24 particles with the Gaussian core exp(−4r²) in a periodic 2D cell

24 identical classical particles lie in a periodic cell of area 24, which is a 1 : 3 rectangle. They and their images interact by v(r) = exp(−4r²). Enclose e₀, the least value of the energy per particle e.

Bounds, including those on the frustration, are rounded outwards (lower ones down, upper ones up). Gaps come from the printed bounds.

The edges are 2.828, 8.485, and the wave exp(2πik·x) with indices (n₁ n₂) has k² = q/72, where q = 9n₁² + n₂². Take Ewald's split v = s + w with s = v and w = 0, as this Gaussian is narrow, and let a hat denote the Fourier transform. Then e = b + ½ Σ s(r) + ½ Σ m ŵ(k). The first sum is over a particle's partners and images, averaged over particles, and the second over k ≠ 0, with m = |Σ exp(2πik·x)|²/576. The constant is b = [ŵ(0) − w(0)]/2 = 0. Both sums are nonnegative, so e₀ ≥ 0.

A Bravais lattice fits if its reciprocal basis has integer indices with determinant ±24. The best found are:
basis | q | first three r (partners) | ½ Σ s | e, at most
(2 −6) (1 9) | 72, 90 | 1 (2), 1.118 (4), 1.803 (4) | 0.03180 | 0.03180
(1 8) (3 0) | 73, 81 | 1.007 (2), 1.061 (2), 1.179 (2) | 0.032311 | 0.03232
(2 6) (2 −6) | 72, 72 | 1 (4), 1.414 (4), 2 (4) | 0.037302 | 0.03731
(0 8) (3 4) | 64, 97 | 0.943 (2), 1.161 (4), 1.768 (4) | 0.03771 | 0.03771
None of 304 numerical descents beats the first.

Following Delsarte and Yudin, move a function g(x) = Σ g_k cos(2πk·x)/24 from the first sum to the second. Both stay nonnegative if g lies below s summed over images and g_k ≥ −ŵ(k), and the bound rises by [g₀ − g(0)]/2. Linear programs find g, and Taylor bounds on boxes prove the inequality. Gaps are relative to the 0.0318 between b and the upper bound. The relaxed (dual) optimum can give an unused wave an impossible m ≤ −0.002, and the first with k² < 5.5 is named.
q up to | waves | lower bound | gap | violated | seconds
18 | 22 | 0.0047 | 85% | m(0 5) = −0.036 | 0.1
45 | 52 | 0.02441 | 23% | m(0 7) = −0.57 | 0.2
73 | 76 | 0.02928 | 7.9% | m(3 0) = −0.012 | 0.3
160 | 172 | 0.02969 | 6.6% | m(3 9) = −0.21 | 0.5
241 | 256 | 0.02998 | 5.7% | m(3 13) = −0.050 | 1.1
361 | 382 | 0.02999 | 5.7% | m(5 12) = −0.043 | 0.5
So 0.02999 ≤ e₀ ≤ 0.03180.

Some waves of the best certificate, with m averaged over those related by symmetry (uncertified; 0 means zero within the solvers' tolerance):
indices | number | q | k | g_k | m, relaxed | m, trial
(0 1) | 2 | 1 | 0.118 | 0.252 | 0 | 0
(0 2) | 2 | 4 | 0.236 | 0.217 | 0 | 0
(0 3) | 2 | 9 | 0.354 | 0.167 | 0 | 0
(2 4) | 4 | 52 | 0.850 | 0.00692 | 0 | 0
(1 7) | 4 | 58 | 0.898 | 0.00408 | 0 | 0
(2 5) | 4 | 61 | 0.920 | 0.0020 | 0 | 0
(0 8) | 2 | 64 | 0.943 | 0.0017 | 0 | 0
(2 6) | 4 | 72 | 1.000 | 0 | 0.046 | 0.50
(1 8) | 4 | 73 | 1.007 | 0 | 0.19 | 0
(0 9) | 2 | 81 | 1.061 | 0 | 0.012 | 0
(3 0) | 2 | 81 | 1.061 | 1.2×10⁻⁵ | 0 | 0
(3 1) | 4 | 82 | 1.067 | 0 | 0.17 | 0
(2 7) | 4 | 85 | 1.087 | 0 | 0.46 | 0
(3 2) | 4 | 85 | 1.087 | 0 | 0.34 | 0
(1 9) | 4 | 90 | 1.118 | 0 | 0.32 | 0.50
(3 3) | 4 | 90 | 1.118 | 8.8×10⁻⁵ | 0 | 0.50
(3 4) | 4 | 97 | 1.161 | 0.00039 | 0 | 0
(0 10) | 2 | 100 | 1.179 | 0.0014 | 0 | 0
(2 8) | 4 | 100 | 1.179 | 0.00061 | 0 | 0
(3 5) | 4 | 106 | 1.213 | 0.00097 | 0 | 0
Over all waves, and from unrounded values, the trial's ½ Σ (ŵ + g_k) m is 8% of the gap, with 5% from (3 3), and its pairs' s − g is the rest.

The infinite triangular crystal has e = 0.029597. This cell provably frustrates it, by between 0.00039 and 0.0023 per particle.